The magnetization curve of the spin-(½, 3/2, ½, ½, ½) Heisenberg Lieb ladder

Each cell n ∈ ℤ has spins aₙ, bₙ, cₙ, dₙ and fₙ of lengths ½, 3/2, ½, ½ and ½ (ħ = 1), and

H = H₀ − h Sᶻ_total, with H₀ = Σₙ [aₙ·dₙ + dₙ·aₙ₊₁ + cₙ·fₙ + fₙ·cₙ₊₁ + aₙ·bₙ + bₙ·cₙ].

Bound M, the ground state's Sᶻ per cell, for h ≥ 0.

Bounds on energies, M and h are rounded outwards (lower ones down, upper ones up). Widths come from the printed bounds.

Let e(h) be the ground-state energy per cell. At h = 2.1, the translates of

K = a₂·d₂ + d₁·a₂ + c₁·f₁ + f₁·c₂ + a₂·b₂ + b₂·c₂ − 2.1 aᶻ₂ − 2.1 bᶻ₂ − 0.5 cᶻ₁ − 1.6 cᶻ₂ − 1.05 dᶻ₁ − 1.05 dᶻ₂ − 2.1 fᶻ₁

add up to H. The lowest sectors of K begin at −5.591 for total Sᶻ = ½ (56 states), −6.7475 for 3/2 (42), −6.700 for 5/2 (22) and −6.097 for 7/2 (7). So e(2.1) ≥ −6.748.

Below, L ≤ e comes in the same way from clusters of up to ten spins, with optimized weights. These are separate certificates, which are not printed, and L(2.1) = −6.59 improves on the bound from K. A matrix-product state with ⟨H₀⟩ ≤ ε and magnetization m (both rounded safely) gives e ≤ U = ε − hm, rounded up. Reversing all spins shows that M ≥ 0 for h > 0. A ground state at h is a trial state at h′, so (h′ − h)M ≤ U(h) − L(h′), and the best h′ on each side gives the last column. A cluster certificate proves M = 3.5 for h > 3.501.

h | ε | m | U | L | proved M
0 | −3.4143 | 1.5 | −3.4143 | −3.457 | within ±1.52
0.3 | −3.4143 | 1.5 | −3.8643 | −3.889 | 1.35 to 1.52
0.6 | −3.4143 | 1.5 | −4.3143 | −4.335 | 1.428 to 1.518
0.9 | −3.4143 | 1.5 | −4.7643 | −4.784 | 1.458 to 1.522
1.2 | −3.4143 | 1.5 | −5.2143 | −5.233 | 1.472 to 1.529
1.5 | −3.4143 | 1.5 | −5.6643 | −5.684 | 1.479 to 1.543
1.8 | −3.4143 | 1.5 | −6.1143 | −6.136 | 1.48 to 1.59
2.1 | −3.4143 | 1.5 | −6.5643 | −6.59 | 1.48 to 1.72
2.4 | −2.7222 | 1.7984 | −7.0383 | −7.079 | 1.50 to 2.13
2.7 | −1.7466 | 2.1807 | −7.6344 | −7.677 | 1.85 to 2.50
3 | −0.8564 | 2.5 | −8.3564 | −8.384 | 2.26 to 2.65
3.3 | 0.2743 | 2.8499 | −9.1303 | −9.15001 | 2.48 to 3.24
3.6 | 2.5 | 3.5 | −10.1 | −10.1 | 3.5

The trial energy −3.4143 − 1.5h exceeds L(0) by at most 0.0427 and L(2.1) by at most 0.0257, so 1.5 − 0.0427/h ≤ M ≤ 1.5 + 0.0257/(2.1 − h) in between. For 0.525 ≤ h ≤ 1.575, this keeps M within 1.41 to 1.55, where 3/2 is 3/7 of saturation. The trial state at h = 0 has, averaged over n, ⟨aᶻₙ⟩ = −0.336, ⟨bᶻₙ⟩ = 1.284, ⟨cᶻₙ⟩ = −0.336, ⟨dᶻₙ⟩ = 0.444, ⟨fᶻₙ⟩ = 0.444, ⟨aₙ·dₙ⟩ = −0.324, ⟨dₙ·aₙ₊₁⟩ = −0.324, ⟨cₙ·fₙ⟩ = −0.324, ⟨fₙ·cₙ₊₁⟩ = −0.324, ⟨aₙ·bₙ⟩ = −1.059 and ⟨bₙ·cₙ⟩ = −1.059.

At h = 1.2, the rows 0.3 and 2.1 give (−3.889 + 5.2143)/0.9 ≤ M ≤ (−5.2143 + 6.59)/0.9. That interval depends on the cluster (a run of sites in the order a₁, b₁, c₁, d₁, f₁, a₂, …) as follows.

best of up to three clusters of each length, by the sum of both L | L(0.3) | L(2.1) | M(1.2) | width, as a part of saturation | time
d₁…f₂ | −3.938 | −6.854 | 1.41 to 1.83 | 12% | 0.05 s
c₁…f₂ | −3.913 | −6.723 | 1.44 to 1.68 | 6.9% | 0.2 s
c₁…a₃ | −3.891 | −6.594 | 1.470 to 1.533 | 1.8% | 0.3 s
first table (up to 10 spins) | −3.889 | −6.59 | 1.472 to 1.529 | 1.6% | 0.9 s

The rounded table can't prove an exactly flat plateau, but it limits how wide one can be. A state of magnetization M has ⟨H₀⟩ ≥ L + hM for every row of the first table. To be a ground state it must lie at or below every trial energy, which is possible only between the fields listed here for chosen values of M.

M | ⟨H₀⟩ ≥ | lowest h | highest h
1/2 | −3.457 | 0 | (−3.4143 + 3.457)/(1.5 − 0.5) ≤ 0.05
3/2 | −3.433 | 0 | (−2.7222 + 3.433)/(1.7984 − 1.5) ≤ 2.39
5/2 | −0.884 | (−0.884 + 1.7466)/(2.5 − 2.1807) ≥ 2.70 | (0.2743 + 0.884)/(2.8499 − 2.5) ≤ 3.32